Error bounds on the dipole moment μ_z of VO₂

VO₂ lies in the yz plane, with z pointing from V along the bisector of its two equal bonds. It has V–O = 1.59 Å and ∠OVO = 112°. Ĥ is the Coulomb Hamiltonian of 9 electrons (30 more are frozen) in 9 orbitals: 1a₂² 9a₁² 3b₁² 6b₂² 10a₁¹ of Hartree–Fock (ROHF) in def2-TZVP, and the lowest 4 of the 5 virtual combinations closest to the MINAO space. Its rounded integrals define a finite-basis problem, not the continuum one. Energies are in mEh, with totals counted from E(ROHF) = −1092.572 Eh. The spin-averaged Fock levels are 1a₂ −482 (72% on O), 9a₁ −469 (90% on O), 3b₁ −454 (88% on O), 6b₂ −425 (99% on O), 10a₁ −177 (92% on V), 11a₁ 45 (92% on V), 4b₁ 138 (88% on V), 2a₂ 160 (72% on V) and 7b₂ 238 (63% on V). Percentages are uncertified weights of orbitals on sets of like atoms and, below, of vectors in excitations i → a of the ROHF determinant (only the largest are listed).

ψ is the lowest of 2220 ²A₁ states (in C₂v), and A is the dipole moment μ_z, Σqz over all charges q, about the centre of nuclear charge (in D). Operators are projected on these states. Enclose ⟨A⟩ in ψ from the means E, a and standard deviations σ, Δ of Ĥ, A in trial states φ: Ritz vectors in the Hartree–Fock determinant's Krylov spaces. A sharp floor under the second level may be used. Bounds are rounded outwards. Widths are taken from the printed bounds; other table entries, intermediate steps and diagnostics use unrounded values.

As an exception, ratios quoted in the text come from the printed numbers. Bounds on sin θ are rounded up, and the worst-case cos θ down.

The one-electron matrix of A has the rounded eigenvalues −2.46 (×2), −2.31, −2.29, 0.71, 1.65, 1.67, 1.77, 2.74, and the frozen electrons add 6.55. Filling the unrounded ones from either end with 5 up spins and 4 down spins gives A₋ = −11.8 ≤ A ≤ A₊ = 23. Shell by shell, ROHF gives 6.555 (frozen electrons) − 2×1.348 (1a₂) − 2×2.197 (9a₁) − 2×2.056 (3b₁) − 2×2.217 (6b₂) + 1.561 (10a₁) ≈ −7.52. The determinant's Δ² = 2×1.86² (1a₂ → 2a₂) + 2×0.934² (3b₁ → 4b₁) + 1.02² (9a₁ → 10a₁) + 2×0.509² (6b₂ → 7b₂) + 0.385² (10a₁ → 11a₁) + … ≈ 3.22², and its σ² = 261² is 18% 9a₁ 3b₁ → 2a₂ 7b₂, 18% 1a₂ 3b₁ → 4b₁ 2a₂ and 15% 1a₂² → 2a₂². The second ²A₁ level (68% 10a₁ → 11a₁), rounded down, is β = 27. A verified Cholesky factorization of Ĥ − β plus a rank-one term proves that only ψ lies below it (this step needs the whole matrix, and is not timed below).

Write ψ = φ cos θ + χ sin θ, with χ ⊥ φ. Any admixture of levels above β adds to the spread of φ's energy, so (Temple, Eckart) tan θ ≤ σ/(β − E), which for Krylov 4 is 58.46/(27 + 73.5): at worst, sin θ = 0.503 and cos θ = 0.8642. If B ⪰ 0 has mean b in φ, Cauchy–Schwarz gives ⟨B⟩ ≥ ⟨ψ|B|φ⟩²/b ≥ (b cos θ − Δ sin θ)²/b for a positive bracket (Weinhold). Here a = −6.87 and Δ = 2.815. For B = A + 11.8 the bracket is 4.93×0.8642 − 2.815×0.503 = 2.84, so ⟨A⟩ ≥ −11.8 + 2.84²/4.93 ≈ −10.2. For B = 23 − A the bracket is 29.87×0.8642 − 2.815×0.503 = 24.40, so ⟨A⟩ ≤ 23 − 24.40²/29.87 ≈ 3.1.

The same steps for each trial state, with the milliseconds taken to find it, give:
φ | dimension | ms | E | σ | a | Δ | sin θ ≤ | lower | upper
ROHF | 1 | <0.1 | 0.0 | 261 | −7.52 | 3.22 | 0.995 | A₋ | A₊
Krylov 2 | 2 | 7 | −58.3 | 148 | −7.25 | 2.98 | 0.867 | A₋ | 17.9
Krylov 4 | 4 | 13 | −73.5 | 58.5 | −6.87 | 2.82 | 0.503 | −10.2 | 3.1
Krylov 6 | 6 | 20 | −76.0 | 39.2 | −6.66 | 2.79 | 0.356 | −9.0 | −1.0
Krylov 8 | 8 | 27 | −76.7 | 18.8 | −6.56 | 2.79 | 0.179 | −7.7 | −4.6
Krylov 12 | 12 | 41 | −77.3 | 13.3 | −6.56 | 2.82 | 0.127 | −7.4 | −5.3
Krylov 16 | 16 | 54 | −77.4 | 4.63 | −6.59 | 2.81 | 0.0444 | −6.85 | −6.28
Krylov 24 | 24 | 81 | −77.5 | 0.509 | −6.583 | 2.81 | 0.00487 | −6.611 | −6.555

The ROHF value, −7.5211, is first excluded by Krylov 12, and Krylov 24 proves that correlation in this space raises ⟨A⟩ by 0.910 to 0.967 D. ⟨A⟩ is negative, as Krylov 6 is the first to prove. The width at Krylov 24 is 6.0% of 0.938, the distance from ROHF's −7.521 to the uncertified true −6.583.

Diagonalization (uncertified) gives E₀ = −77.46 and ⟨A⟩ = −6.5834, and locates the slack. For some of the trial states, the table compares the bound on sin θ that an exact E₀ would allow with the true value, and then shows what the error χ is made of and how much it changes ⟨A⟩:
φ | E − E₀ | Eckart's √((E − E₀)/(β − E₀)) | true sin θ | χ | unsigned cosine of χ and (A − a)φ | linear term, sin 2θ ⟨χ, Aφ⟩ | ⟨A⟩ − a
Krylov 4 | 4.0 | 0.20 | 0.13 | 76% singles | 0.35 | 0.25 | 0.29
Krylov 6 | 1.5 | 0.12 | 0.091 | 72% singles | 0.098 | 0.050 | 0.073
Krylov 8 | 0.72 | 0.083 | 0.072 | 71% singles | 0.084 | −0.033 | −0.019
Krylov 12 | 0.19 | 0.043 | 0.034 | 69% singles | 0.16 | −0.030 | −0.027
Krylov 16 | 0.029 | 0.017 | 0.013 | 83% singles | 0.076 | 0.0054 | 0.0058

At Krylov 6, the bound on sin θ is 3.9 times the truth: it allows for an error only 104 above E₀, while the root-mean-square excitation is 430.

With Krylov 24's sin θ ≤ 0.00487, other observables are bounded too:
observable | range | ROHF | a | Δ | lower | upper
electric field gradient at O, Σq(3x² − r²)/r⁵ over all other charges q, about that nucleus, averaged over the 2 such atoms (in a.u.) | [−4.6, 6.8] | 0.686 | 0.988 | 1.43 | 0.973 | 1.003
kinetic energy, ½Σp² over the 9 active electrons (in Eh) | [19.2, 41.5] | 23.959 | 24.338 | 1.57 | 24.322 | 24.355

Varying V–O, with new orbitals, Krylov 24 gives:
V–O | β − E | σ | sin θ ≤ | range | a | Δ | lower | upper
1.59 Å | 104 | 0.509 | 0.00487 | [−11.8, 23] | −6.583 | 2.81 | −6.611 | −6.555
1.70 Å | 100 | 0.908 | 0.00907 | [−12.6, 23.9] | −6.80 | 2.89 | −6.86 | −6.74
1.90 Å | 90 | 1.92 | 0.0214 | [−13.8, 26.2] | −6.87 | 2.91 | −7.00 | −6.73